Local energies for the transverse-field Ising model on a graph of five sites and five bonds

The bonds ⟨ij⟩ are 1–2, 1–3, 2–3, 3–4, 4–5. With Pauli matrices, H = Σ J ZᵢZⱼ − Σ h Xᵢ. Enclose the lowest eigenvalue E₀ for
  (a) J = 1 on 1–2, 3–4 and −2 elsewhere; h = 4 on site 3, 3 on site 5 and 1 elsewhere
  (b) J = 1; h = 4

Bounds are rounded outwards (lower ones down, upper ones up). Percentages come from the rounded numbers as printed.

(a) No off-diagonal element is positive, so by Perron–Frobenius some ground state is nonnegative and has every symmetry. Up to the site permutation (1 2), and flipping all spins, the amplitudes (with their weights) are ψ₁ on ↑↑↑↑↑ (2), ψ₂ on ↓↑↑↑↑ (4), ψ₃ on ↑↑↓↑↑ (2), ψ₄ on ↑↑↑↓↑ (2), ψ₅ on ↑↑↑↑↓ (2), ψ₆ on ↓↓↑↑↑ (2), ψ₇ on ↓↑↓↑↑ (4), ψ₈ on ↓↑↑↓↑ (4), ψ₉ on ↓↑↑↑↓ (4), ψ₁₀ on ↑↑↓↓↑ (2), ψ₁₁ on ↑↑↓↑↓ (2), ψ₁₂ on ↑↑↑↓↓ (2). The weight w counts the configurations that share an amplitude. H is symmetric for the squared norm Σ wψ², and ⟨H⟩ = Σ wψ(Hψ)/Σ wψ². On the amplitudes, H acts as
  (Hψ)₁ = −4ψ₁ − 2ψ₂ − 4ψ₃ − ψ₄ − 3ψ₅
  (Hψ)₂ = −ψ₁ − 2ψ₂ − ψ₆ − 4ψ₇ − ψ₈ − 3ψ₉
  (Hψ)₃ = −4ψ₁ + 2ψ₃ − 2ψ₇ − ψ₁₀ − 3ψ₁₁
  (Hψ)₄ = −ψ₁ − 2ψ₄ − 2ψ₈ − 4ψ₁₀ − 3ψ₁₂
  (Hψ)₅ = −3ψ₁ − 2ψ₉ − 4ψ₁₁ − ψ₁₂
  (Hψ)₆ = −2ψ₂ + 4ψ₆ − 3ψ₁₀ − ψ₁₁ − 4ψ₁₂
  (Hψ)₇ = −4ψ₂ − ψ₃ − 4ψ₇ − 3ψ₈ − ψ₉ − ψ₁₂
  (Hψ)₈ = −ψ₂ − ψ₄ − 3ψ₇ − 4ψ₉ − ψ₁₁
  (Hψ)₉ = −3ψ₂ − ψ₅ − ψ₇ − 4ψ₈ + 2ψ₉ − ψ₁₀
  (Hψ)₁₀ = −ψ₃ − 4ψ₄ − 3ψ₆ − 2ψ₉ + 8ψ₁₀
  (Hψ)₁₁ = −3ψ₃ − 4ψ₅ − ψ₆ − 2ψ₈ + 6ψ₁₁
  (Hψ)₁₂ = −3ψ₄ − ψ₅ − 4ψ₆ − 2ψ₇ − 6ψ₁₂
The row sums are −14, −12, −8, −12, −10, −6, −14, −10, −8, −2, −4, −16, so E₀ ≥ −16 (Gershgorin).

For any positive ψ, the lowest level is a weighted average of the entry-by-entry ratios Hψ/ψ, as the overlap of ψ with that nonnegative ground state shows. So the least ratio is a lower bound (Barta), while ⟨H⟩ is an upper bound. ψ = (4, 4, 3, 4, 3, 3, 5, 4, 3, 2, 2, 6) gives Hψ = (−49, −48, −28, −46, −32, −28, −60, −37, −32, −18, −20, −73), with ratios of about −12.25, −12, −9.33, −11.5, −10.67, −9.33, −12, −9.25, −10.67, −9, −10, −12.17. The least gives E₀ ≥ −49/4 = −12.25, and ⟨H⟩ = (−392 − 768 − 168 − 368 − 192 − 168 − 1200 − 592 − 384 − 72 − 80 − 876)/(32 + 64 + 18 + 32 + 18 + 18 + 100 + 64 + 36 + 8 + 8 + 72) = −526/47 ≤ −11.1914.

ψ = (13, 12, 8, 12, 9, 8, 15, 10, 8, 5, 5, 20) gives Hψ = (−147, −139, −86, −137, −95, −92, −174, −106, −89, −56, −58, −227), with ratios of about −11.31, −11.58, −10.75, −11.42, −10.56, −11.5, −11.6, −10.6, −11.125, −11.2, −11.6, −11.35. The least gives E₀ ≥ −58/5 = −11.6, and ⟨H⟩ = (−3822 − 6672 − 1376 − 3288 − 1710 − 1472 − 10440 − 4240 − 2848 − 560 − 580 − 9080)/(338 + 576 + 128 + 288 + 162 + 128 + 900 + 400 + 256 + 50 + 50 + 800) ≤ −11.3071.

Hence −11.6 ≤ E₀ ≤ −11.3071, a gap of 5.5% of the trial energy's depth below the best unsymmetrized configuration (at −6). Numerically (uncertified) E₀ ≈ −11.3189, so the lower bound has 96% of the slack.

(b) Now
  (Hψ)₁ = 5ψ₁ − 8ψ₂ − 4ψ₃ − 4ψ₄ − 4ψ₅
  (Hψ)₂ = −4ψ₁ + ψ₂ − 4ψ₆ − 4ψ₇ − 4ψ₈ − 4ψ₉
  (Hψ)₃ = −4ψ₁ − ψ₃ − 8ψ₇ − 4ψ₁₀ − 4ψ₁₁
  (Hψ)₄ = −4ψ₁ + ψ₄ − 8ψ₈ − 4ψ₁₀ − 4ψ₁₂
  (Hψ)₅ = −4ψ₁ + 3ψ₅ − 8ψ₉ − 4ψ₁₁ − 4ψ₁₂
  (Hψ)₆ = −8ψ₂ + ψ₆ − 4ψ₁₀ − 4ψ₁₁ − 4ψ₁₂
  (Hψ)₇ = −4ψ₂ − 4ψ₃ − ψ₇ − 4ψ₈ − 4ψ₉ − 4ψ₁₂
  (Hψ)₈ = −4ψ₂ − 4ψ₄ − 4ψ₇ − 3ψ₈ − 4ψ₉ − 4ψ₁₁
  (Hψ)₉ = −4ψ₂ − 4ψ₅ − 4ψ₇ − 4ψ₈ − ψ₉ − 4ψ₁₀
  (Hψ)₁₀ = −4ψ₃ − 4ψ₄ − 4ψ₆ − 8ψ₉ − ψ₁₀
  (Hψ)₁₁ = −4ψ₃ − 4ψ₅ − 4ψ₆ − 8ψ₈ − 3ψ₁₁
  (Hψ)₁₂ = −4ψ₄ − 4ψ₅ − 4ψ₆ − 8ψ₇ + 3ψ₁₂
The row sums are −15, −19, −21, −19, −17, −19, −21, −23, −21, −21, −23, −17, so E₀ ≥ −23.

ψ = (4, 5, 5, 5, 4, 5, 5, 6, 5, 5, 6, 4) gives Hψ = (−76, −95, −105, −95, −84, −95, −105, −122, −105, −105, −122, −84), with ratios of about −19, −19, −21, −19, −21, −19, −21, −20.33, −21, −21, −20.33, −21. The least gives E₀ ≥ −21, and ⟨H⟩ = (−608 − 1900 − 1050 − 950 − 672 − 950 − 2100 − 2928 − 2100 − 1050 − 1464 − 672)/(32 + 100 + 50 + 50 + 32 + 50 + 100 + 144 + 100 + 50 + 72 + 32) = −4111/203 ≤ −20.2512.

ψ = (8, 10, 11, 10, 9, 10, 11, 13, 11, 11, 13, 9) gives Hψ = (−160, −202, −227, −206, −181, −202, −227, −259, −227, −223, −263, −177), with ratios of about −20, −20.2, −20.64, −20.6, −20.11, −20.2, −20.64, −19.92, −20.64, −20.27, −20.23, −19.67. The least gives E₀ ≥ −227/11 ≥ −20.6364, and ⟨H⟩ = (−2560 − 8080 − 4994 − 4120 − 3258 − 4040 − 9988 − 13468 − 9988 − 4906 − 6838 − 3186)/(128 + 400 + 242 + 200 + 162 + 200 + 484 + 676 + 484 + 242 + 338 + 162) = −2901/143 ≤ −20.2867.

Hence −20.6364 ≤ E₀ ≤ −20.2867, a gap of 2.0% of the trial energy's depth below the best unsymmetrized configuration (at −3). Numerically E₀ ≈ −20.2909, so the lower bound has 99% of the slack.